Stability against breakup of charges (−1, +4, −1, −1, −1) of masses (3, 1.5, 1, 1, 1) in a plane

Five point charges move in a continuous plane, with H = Σ pᵢ²/2mᵢ + Σᵢ<ⱼ qᵢqⱼ/rᵢⱼ and ħ = 1. Particles 1 to 5 have charges −1, +4, −1, −1, −1 and masses 3, 1.5, 1, 1, 1. E is the bottom of the spectrum, at zero total momentum. No exclusion principle is imposed, as if identical particles were bosons or all had different internal states. Labels such as 12 name groups of particles. Is there a bound state, and by how much?

All bounds are rounded outwards (lower ones down, upper ones up). Percentages come from the printed numbers and, except the first trial function's, are rounded down.

By the HVZ theorem the continuum starts at the lowest breakup into two fragments. A trial energy proves binding only against lower bounds on those. A fragment with no attraction counts as 0, and a pair with attraction −g/r and ν = 1/mᵢ + 1/mⱼ has −2g²/ν. Triples are bounded below by a verified local energy (Barta) or by their pairs, and quadruples by a splitting into triples. Upper bounds come from Gaussians or from their own breakups. Rounded outwards:
12: g = 4, ν = 1, energy −32
23, 24, 25: g = 4, ν = 5/3, energy −19.2
123, 124, 125: [−46.296, −46.152], at least 44% below its pair 12
234, 235, 245: [−33.741, −33.666], at least 75% below its pair 23
1234, 1235, 1245: [−56.519, −55.400]
2345: [−44.346, −43.535]

The breakups, up to symmetry, are:
fragments | their charges | energy
1234 + 5 | +1, −1 | [−56.519, −55.400]
123 + 45 | +2, −2 | [−46.296, −46.152]
2345 + 1 | +1, −1 | [−44.346, −43.535]
234 + 15 | +2, −2 | [−33.741, −33.666]
345 + 12 | −3, +3 | −32
134 + 25 | −3, +3 | −19.2
1345 + 2 | −4, +4 | 0
The lowest is 1234 + 5. If the lowest breakup has oppositely charged fragments, their 1/r tail binds them. Here every breakup is of that type. So the system is bound whatever a trial function gives.

A first trial function is exp(−Σ aᵢⱼrᵢⱼ²), with a₁₂ = 23, a₂₃ = a₂₄ = a₂₅ = 3.5 and the rest zero. Its kinetic energy is Σaν ≈ (23 × 1 + 3 × 3.5 × 5/3) ≈ 40.5. Each ⟨1/r⟩ is √(2π/Ω), where Ω is the pair's resistance in a network of conductances aᵢⱼ: Ω₁₂ = 0.04348, Ω₁₃ = Ω₁₄ = Ω₁₅ = 0.3292, Ω₂₃ = Ω₂₄ = Ω₂₅ = 0.2857, Ω₃₄ = Ω₃₅ = Ω₄₅ = 0.5714. The potential energy is −4 × 12.02 + 3 × 4.369 − 12 × 4.690 + 3 × 3.316 ≈ −81.3. The total, about −40.8, is 28% short of −56.519.

Sums of such Gaussians, symmetrized and with every aᵢⱼ locally optimized as a random search adds terms, under a growing cap on their widths, give in ball arithmetic the upper bounds U. Margins are relative, and rounded down.
Gaussians | U | margin below −56.519 | below −55.400 (no proof) | seconds
1 | −48.4 | −14.4% | −12.7% | 0.02
4 | −58.5 | 3.50% | 5.59% | 0.2
12 | −60.1 | 6.33% | 8.48% | 0.8
35 | −60.497 | 7.03% | 9.20% | 2.3
100 | −60.538 | 7.11% | 9.27% | 8.0
300 | −60.542 | 7.11% | 9.28% | 42

U first passes −56.519 with four Gaussians. The system is bound, by at least 4.02. A separate splitting of H into triples gives E ≥ −63.60, so the binding energy is at most 8.20.

In the last trial state (⟨1/r⟩ is rounded so as to raise the energy, and ⟨r⟩ is uncertified):
pairs | qᵢqⱼ | ⟨1/r⟩ | ⟨r⟩ | ⟨r⟩ of the pair alone
12 | −4 | 15.515 | 0.130 | 0.125
13, 14, 15 | +1 | 5.9093 | 0.306 | –
23, 24, 25 | −4 | 7.4174 | 0.289 | 0.208
34, 35, 45 | +1 | 4.0864 | 0.420 | –